Order of two Bloch levels at M in a tetragonal lattice with space group P4/ncc

A particle in the infinite continuum has H = −∇² + V, with

V = 0.2 C₁ − 0.5 C₂ − 0.2 C₃
C₁ = sin x sin 2z + sin y sin 2z
C₂ = sin x sin y cos 2z
C₃ = sin 2x cos y sin z − cos x sin 2y sin z

The coordinates are the phases bᵢ·r of the cell's reciprocal basis, so ∇² = ∂x² + ∂y² + 0.25∂z², with energies in units of ħ²b₁²/2m. Reciprocal vectors G = (h, j, l) have integer entries, and |G|² = h² + j² + 0.25l².

At Bloch vector k = (1/2, 1/2, 0), sector A is even under (x, y, z) → (−x + π, y, z + π) and (−y, −x, −z + π). Sector B is even under (−y + π, −x + π, z + π), and odd under (−x + π, y, z + π). Bound their lowest levels, E_A and E_B, and Δ = E_B − E_A.

Bounds are rounded outwards (lower ones down, upper ones up), and each term in a sum's upper bound is rounded up. Percentages, and bounds on Δ for this V, come from the printed numbers.

Term by term V ≥ −(0.2×2 + 0.5×1 + 0.2×2) = −1.3, and subdividing the cell proves V ≥ v = −0.641.

Sector A has symmetrized waves of kinetic energy 0.5, 0.75, 1.5, …, of which nine are needed.

function | kinetic energy t | mean square
f₁ = cos(x/2 + y/2) + sin(x/2 − y/2) | 0.5 | 1
f₂ = cos(x/2 + y/2) cos 2z + sin(x/2 − y/2) cos 2z | 1.5 | 1/2
f₃ = [sin(3x/2 + y/2) + cos(3x/2 − y/2) − sin(x/2 + 3y/2) + cos(x/2 − 3y/2)] sin z | 2.75 | 1
f₄ = [sin(3x/2 + y/2) − cos(3x/2 − y/2) + sin(x/2 + 3y/2) + cos(x/2 − 3y/2)] sin 2z | 3.5 | 1
f₅ = [sin(3x/2 + y/2) − cos(3x/2 − y/2) − sin(x/2 + 3y/2) − cos(x/2 − 3y/2)] cos 2z | 3.5 | 1
f₆ = cos(3x/2 + 3y/2) sin z + sin(3x/2 − 3y/2) sin z | 4.75 | 1/2
f₇ = cos(3x/2 + 3y/2) cos 2z − sin(3x/2 − 3y/2) cos 2z | 5.5 | 1/2
f₈ = [cos(5x/2 + y/2) − sin(5x/2 − y/2) + cos(x/2 + 5y/2) − sin(x/2 − 5y/2)] sin z | 6.75 | 1
f₉ = [sin(5x/2 + 3y/2) − cos(5x/2 − 3y/2) − sin(3x/2 + 5y/2) − cos(3x/2 − 5y/2)] sin z | 8.75 | 1

C₁f₁ = (1/2) f₄
C₂f₁ = −(1/4) f₂ − (1/4) f₅ − (1/4) f₇
C₃f₁ = (1/4) f₃ + (1/2) f₆ − (1/4) f₈ + (1/4) f₉
Vf₁ = 0.125 f₂ − 0.05 f₃ + 0.1 f₄ + 0.125 f₅ − 0.1 f₆ + 0.125 f₇ + 0.05 f₈ − 0.05 f₉

So f₁ has energy θ = 0.5, and squared couplings (after normalization) w₂ = 0.125²/2 = 0.0078125, w₃ = 0.05² = 0.0025, w₄ = 0.1² = 0.01, w₅ = 0.125² = 0.015625, w₆ = 0.1²/2 = 0.005, w₇ = 0.125²/2 = 0.0078125, w₈ = 0.05² = 0.0025 and w₉ = 0.05² = 0.0025. W = V − v is nonnegative with mean 0.641 in f₁, so Cauchy–Schwarz gives W ≥ |Wf₁⟩⟨Wf₁|/⟨f₁, Wf₁⟩ (Aronszajn). This rank-one term lifts the lowest level of −∇² + v from −0.141 to at least E, for any E between that and the next level, 0.109, at which Σ w/(t + v − E) ≤ 0.641²/(E + 0.141) − 0.641. At E = 0.1 the left side is 0.0078125/0.759 + 0.0025/2.009 + 0.025625/2.759 + 0.005/4.009 + 0.0078125/4.759 + 0.0025/6.009 + 0.0025/8.009 ≤ 0.011 + 0.002 + 0.010 + 0.002 + 0.002 + 0.001 + 0.001 = 0.029 and the right is at least 1.063, so E_A ≥ 0.1. V averages 0 in f₂, so f₁ + u f₂ has energy (0.5 + 0.125 u + 0.75 u²)/(1 + 0.5 u²), and u = −0.12 gives E_A ≤ 0.50.

Sector B starts at t = 0.5, 1.5, 1.5, …, of which nine are needed.

function | t | mean square
g₁ = sin(x/2 + y/2) − cos(x/2 − y/2) | 0.5 | 1
g₂ = sin(x/2 + y/2) sin 2z − cos(x/2 − y/2) sin 2z | 1.5 | 1/2
g₃ = sin(x/2 + y/2) cos 2z − cos(x/2 − y/2) cos 2z | 1.5 | 1/2
g₄ = [cos(3x/2 + y/2) − sin(3x/2 − y/2) − cos(x/2 + 3y/2) − sin(x/2 − 3y/2)] sin z | 2.75 | 1
g₅ = [cos(3x/2 + y/2) + sin(3x/2 − y/2) + cos(x/2 + 3y/2) − sin(x/2 − 3y/2)] cos 2z | 3.5 | 1
g₆ = [cos(3x/2 + y/2) + sin(3x/2 − y/2) + cos(x/2 + 3y/2) − sin(x/2 − 3y/2)] sin 2z | 3.5 | 1
g₇ = sin(3x/2 + 3y/2) cos 2z + cos(3x/2 − 3y/2) cos 2z | 5.5 | 1/2
g₈ = [sin(5x/2 + y/2) + cos(5x/2 − y/2) − sin(x/2 + 5y/2) − cos(x/2 − 5y/2)] sin z | 6.75 | 1
g₉ = [cos(5x/2 + 3y/2) + sin(5x/2 − 3y/2) − cos(3x/2 + 5y/2) + sin(3x/2 − 5y/2)] sin z | 8.75 | 1

C₁g₁ = −g₂ − (1/2) g₆
C₂g₁ = (1/4) g₃ + (1/4) g₅ − (1/4) g₇
C₃g₁ = (1/4) g₄ − (1/4) g₈ − (1/4) g₉
Vg₁ = −0.2 g₂ − 0.125 g₃ − 0.05 g₄ − 0.125 g₅ − 0.1 g₆ + 0.125 g₇ + 0.05 g₈ + 0.05 g₉

Here θ = 0.5, and w₂ = 0.2²/2 = 0.02, w₃ = 0.125²/2 = 0.0078125, w₄ = 0.05² = 0.0025, w₅ = 0.125² = 0.015625, w₆ = 0.1² = 0.01, w₇ = 0.125²/2 = 0.0078125, w₈ = 0.05² = 0.0025 and w₉ = 0.05² = 0.0025. Now W has mean 0.641, and E = 0.429 lies between −0.141 and 0.859. The sum is 0.0278125/0.43 + 0.0025/1.68 + 0.025625/2.43 + 0.0078125/4.43 + 0.0025/5.68 + 0.0025/7.68 ≤ 0.0647 + 0.0015 + 0.0106 + 0.0018 + 0.0005 + 0.0004 = 0.0795, against 0.641²/0.57 − 0.641 ≥ 0.0798, so E_B ≥ 0.429. V averages 0 in g₂, so g₁ + u g₂ has energy (0.5 − 0.2 u + 0.75 u²)/(1 + 0.5 u²), and u = 0.2 gives E_B ≤ 0.481.

So far −0.071 ≤ Δ ≤ 0.381, which leaves the order open. Now let P project on a sector's n functions of least kinetic energy, listed above or not. Ritz's upper bound ignores the rest. Schur's lower bound keeps the couplings to them, but lowers V to −0.641 among them. Aronszajn's lowers W = V + 0.641 ≥ 0 to WP(PWP)⁻¹PW, and also bounds the second level, which Temple's inequality needs.

sector | n | Ritz (upper) | Schur | Aronszajn | Temple | (upper − best lower)/splitting | time
A | 1 | 0.50 | 0.10 | 0.10 | no bound | 2230% | 5 ms
A | 3 | 0.493 | 0.475 | 0.476 | 0.217 | 95% | 5 ms
A | 7 | 0.491 | 0.475 | 0.476 | 0.239 | 84% | 4 ms
A | 18 | 0.47958 | 0.47865 | 0.47865 | 0.44771 | 5.2% | 7 ms
A | 40 | 0.4787373 | 0.4787319 | 0.4787319 | 0.4783879 | 0.030% | 12 ms
A | 91 | 0.47873231 | 0.47873215 | 0.47873215 | 0.47871676 | 0.00089% | 29 ms
B | 1 | 0.500 | 0.421 | 0.429 | 0.308 | 396% | 3 ms
B | 3 | 0.473 | 0.458 | 0.458 | 0.431 | 84% | 5 ms
B | 8 | 0.4633 | 0.4604 | 0.4605 | 0.4499 | 16% | 4 ms
B | 18 | 0.46147 | 0.46073 | 0.46073 | 0.45681 | 4.1% | 7 ms
B | 41 | 0.4608014 | 0.4607986 | 0.4607986 | 0.4607676 | 0.016% | 12 ms
B | 91 | 0.46079881 | 0.46079872 | 0.46079872 | 0.46079723 | 0.00050% | 28 ms

Hence −0.01793359 ≤ Δ ≤ −0.01793334, and B is lower. Among all the levels at this k (uncertified), E_A is shared by bands 3 and 4 and E_B is shared by bands 1 and 2.

First-order perturbation theory gives Δ = 0, missing the splitting. Second order gives 0.5 − 0.0078125/1 − 0.0025/2.25 − 0.025625/3 − 0.005/4.25 − 0.0078125/5 − 0.0025/6.25 − 0.0025/8.25 ≈ 0.479093 for A, which is provably too high, by about 2.0% of |Δ|. For B it gives 0.5 − 0.0278125/1 − 0.0025/2.25 − 0.025625/3 − 0.0078125/5 − 0.0025/6.25 − 0.0025/8.25 ≈ 0.460269, which is provably too low, by about 3.0% of |Δ|.

With λV in place of V, the two unrounded second-order sums predict Δ ≈ −0.01882 λ².

λ | predicted | certified Δ
−1 | −0.0188 | [−0.0189, −0.0188]
0.25 | −0.00118 | [−0.00117, −0.00116]
0.5 | −0.00471 | [−0.00462, −0.00461]
1 | −0.0188 | [−0.0180, −0.0179]
2 | −0.0753 | [−0.0658, −0.0657]
4 | −0.301 | [−0.210, −0.209]